Bazley's bounds for two electrons in a three-dimensional trap, with screened Coulomb repulsion

Two electrons in ℝ³ have H = ½(p₁² + p₂² + r₁² + r₂²) + V in oscillator units, with V = 50/(r + r³) at distance r. E is the lowest level with relative angular momentum 4 (a singlet) and an unexcited centre of mass.

Bounds are rounded outwards (lower ones down, upper ones up). Gaps come from the printed numbers.

Write the state as f(r) times the free r⁴ exp(−r²/4). On f, H = 7 + K + V, and means ⟨…⟩ have the weight r¹⁰ exp(−r²/2). Here Krᵏ = k rᵏ − k(k + 9) rᵏ⁻², so Kr² = −22 + 2r² and Kr⁴ = −52r² + 4r⁴. ⟨Krᵏ⟩ = 0 and ⟨r⟩ = μ = (256/63)√(2/π) ≈ 3.242198 give ⟨r²⟩ = 11, ⟨r³⟩ = 12μ, ⟨r⁴⟩ = 143, ⟨r⁵⟩ = 168μ, ⟨r⁶⟩ = 2145, ⟨r⁷⟩ = 2688μ, ⟨r⁸⟩ = 36465, ⟨r⁹⟩ = 48384μ and ⟨r¹¹⟩ = 967680μ.

K has eigenfunctions f₀ = 1, f₁ = 1 − (1/11)r² and f₂ = 1 − (2/11)r² + (1/143)r⁴, at 0, 2 and 4, and ⟨f₁²⟩ = ⟨1 − (2/11)r² + (1/121)r⁴⟩ = 1 − 2 + 13/11 = 2/11 and ⟨f₂²⟩ = ⟨1 − (4/11)r² + (74/1573)r⁴ − (4/1573)r⁶ + (1/20449)r⁸⟩ = 1 − 4 + 74/11 − 60/11 + 255/143 = 8/143. If P projects on the first n, Schwarz's inequality gives Bazley's V ≥ P(PV⁻¹P)⁻¹P. K plus this smaller operator is an n × n matrix with all other levels untouched, so its levels are lower bounds. V⁻¹ = (r + r³)/50 needs
⟨f₀|r + r³|f₀⟩ = ⟨r + r³⟩ = μ + 12μ = 13μ
⟨f₀|r + r³|f₁⟩ = ⟨r + (10/11)r³ − (1/11)r⁵⟩ = μ + (120/11)μ − (168/11)μ = −(37/11)μ
⟨f₁|r + r³|f₁⟩ = ⟨r + (9/11)r³ − (21/121)r⁵ + (1/121)r⁷⟩ = μ + (108/11)μ − (3528/121)μ + (2688/121)μ = (469/121)μ
⟨f₀|r + r³|f₂⟩ = ⟨r + (9/11)r³ − (25/143)r⁵ + (1/143)r⁷⟩ = μ + (108/11)μ − (4200/143)μ + (2688/143)μ = (35/143)μ
⟨f₁|r + r³|f₂⟩ = ⟨r + (8/11)r³ − (392/1573)r⁵ + (36/1573)r⁷ − (1/1573)r⁹⟩ = μ + (96/11)μ − (65856/1573)μ + (96768/1573)μ − (48384/1573)μ = −(167/121)μ
⟨f₂|r + r³|f₂⟩ = ⟨r + (7/11)r³ − (498/1573)r⁵ + (70/1573)r⁷ − (51/20449)r⁹ + (1/20449)r¹¹⟩ = (35149/20449)μ.
Normalized, V⁻¹ ≈ [[0.8430, −0.5115, 0.06710], [−0.5115, 1.382, −0.8874], [0.06710, −0.8874, 1.992]], which is inverted before rounding.
n = 1 gives the level 50/(13μ) ≈ 1.186 < 2, so E − 7 ≥ 1.186.
For n = 2, inverting and adding K gives [[1.5298, 0.5661], [0.5661, 2.9329]], with lowest eigenvalue 2.23135 − √(0.70155² + 0.5661²) ≈ 1.330 < 4, so E − 7 ≥ 1.329.
For n = 3, inverting and adding K gives [[1.651, 0.806, 0.303], [0.806, 3.406, 0.599], [0.303, 0.599, 4.759]], with lowest eigenvalue 1.336 < 6, so E − 7 ≥ 1.335.

Rayleigh–Ritz in the same functions gives upper bounds. Here are the bounds on E − 7, with gaps relative to V's shift of this level, about 1.34.
n | lower | upper | gap
1 | 1.186 | 1.751 | 42%
2 | 1.3298 | 1.3390 | 0.69%
4 | 1.336450 | 1.336498 | 0.0036%
8 | 1.3364878 | 1.3364940 | 0.00046%
16 | 1.33649219 | 1.33649242 | 1.7×10⁻⁵%
32 | 1.33649238302 | 1.33649238376 | 5.5×10⁻⁸%
Even functions miss the cusp f′(0)/f(0) = 5. Altogether 8.33649238302 ≤ E ≤ 8.33649238376.